Bounds on the spread of a 4a₁ hole in bismuthine

Bismuthine, BiH₃, has three equal bonds from Bi, spaced evenly about the z axis at the polar angle ∠HBiz, one of them in the yz plane. It has Bi–H = 1.81 Å and ∠HBiz = 55°. Ĥ is the Coulomb Hamiltonian of 8 electrons (18 more are frozen) in 8 orbitals: 4a₁² 4e⁴ 5a₁² of Hartree–Fock (RHF) in def2-TZVP (whose core potential replaces a further 60 electrons, not counted in the labels), and the span of their 4 most occupied MP2 natural virtuals. Its rounded integrals define a finite-basis problem, not the continuum one. Energies are in eV, with totals counted from E(RHF) = −215.263 Eh. The Fock levels are 4a₁ −21.12, 4e −11.83, 5a₁ −9.98, 5e 6.26, 6a₁ 9.65 and 7a₁ 12.40. Percentages are uncertified weights of vectors in excitations i → a of the RHF determinant (only the largest are listed).

ψ is the lowest of 924 ¹A′ states (in Cs). An electron is suddenly removed from 4a₁. Bound the probability F(t) that the ion is left less than t above ψ, from k Lanczos steps on the normalized hole state. Their diagonal and off-diagonal elements a_k and b_k are fixed by its first 2k energy moments (ψ comes from an untimed, verified diagonalization). Bounds are rounded outwards. Widths are taken from the printed bounds; other table entries, intermediate steps and diagnostics use unrounded values.

The 4a₁ spin orbital has occupation 0.9965, and its hole spreads over 1204 ²A′ states with mean a₁ = 21.121, against Koopmans' 21.12. The variance, b₁² = 3.693², is 35% 4e 5a₁ → 5e, 14% 4e² → 5e and 12% 4a₁² → 6a₁. By Cantelli, F(17) ≤ 3.693²/(3.693² + 4.121²) ≈ 0.446 and F(29) ≥ 7.879²/(3.693² + 7.879²) ≈ 0.819.

With a₂ = 25.563 and b₂ = 8.256, the orthonormal polynomials at t = 23 are p₁ = 1.879/3.693 = 0.5088 and p₂ = (−2.563×0.5088 − 3.693)/8.256 = −0.6053. So a line at 23 can hold at most 1/(1 + 0.5088² + 0.6053²) ≈ 0.616. It does so when the Lanczos matrix is extended to 3×3 with the diagonal element 23 − 8.256×0.5088/(−0.6053) ≈ 29.9, which gives the rounded weights 0.3627 at 17, 0.6153 at 23 and 0.0220 at 36.6. By the Chebyshev–Markov–Stieltjes inequalities, its weight below t, without and with that line, encloses the true one: F(23) is in [0.362, 0.979]. No gap is needed.

The chain goes on with (a, b) = (41.8, 10.2), (45.2, 16.5), …, and 32 steps take 18 ms. The table bounds F(t), and its last row the most that any cell of a fine partition of the energy axis can hold:
t | k = 1 | k = 2 | k = 4 | k = 8 | k = 16 | k = 32
17 | [0, 0.446] | [0, 0.364] | [0, 0.230] | [0, 0.150] | [0, 0.041] | [0, 0.001]
19 | [0, 0.753] | [0, 0.753] | [0.129, 0.623] | [0.262, 0.560] | [0.290, 0.529] | [0.295, 0.297]
20 | [0, 0.916] | [0.009, 0.879] | [0.299, 0.661] | [0.358, 0.618] | [0.474, 0.570] | [0.544, 0.545]
21 | [0, 0.999] | [0.088, 0.933] | [0.387, 0.710] | [0.418, 0.672] | [0.528, 0.583] | [0.544, 0.561]
22 | [0.053, 1] | [0.224, 0.961] | [0.437, 0.782] | [0.469, 0.729] | [0.542, 0.617] | [0.560, 0.562]
23 | [0.205, 1] | [0.362, 0.979] | [0.472, 0.882] | [0.514, 0.808] | [0.549, 0.730] | [0.560, 0.631]
25 | [0.524, 1] | [0.574, 0.997] | [0.589, 0.995] | [0.623, 0.989] | [0.705, 0.950] | [0.796, 0.875]
29 | [0.819, 1] | [0.825, 1] | [0.929, 0.998] | [0.959, 0.996] | [0.979, 0.994] | [0.988, 0.991]
any one line | ≤ 1 | ≤ 0.88 | ≤ 0.58 | ≤ 0.47 | ≤ 0.32 | ≤ 0.30

Diagonalization (uncertified) finds the main lines 0.30 at 17.35 (52% 4e 5a₁ → 5e), 0.25 at 19.09 (27% 4e² → 5e), 0.14 at 23.14 (36% 4e 5a₁ → 5e) and 0.13 at 24.30 (32% 4e 5a₁ → 5e). The widest interval left, at t = 25, is 0.70 eV from the line at 24.30. At k = 8, the moments prove that no state of the ion holds half of the 4a₁ hole, so the orbital picture fails for it.

For each hole, the same bounds on F at a window's two ends bound the weight in it:
hole | occupation | a₁ | b₁ | k | heaviest Ritz line | window | weight in it
4a₁ | 0.996 | 21.12 | 3.69 | 32 | 0.296 at 17.35 | 15 to 19 | [0.295, 0.297]
4e | 0.980 | 12.26 | 4.00 | 32 | 0.928 at 11.23 | 9 to 13 | [0.927, 0.928]
5a₁ | 0.979 | 10.38 | 3.69 | 32 | 0.964 at 9.71 | 8 to 12 | [0.964, 0.965]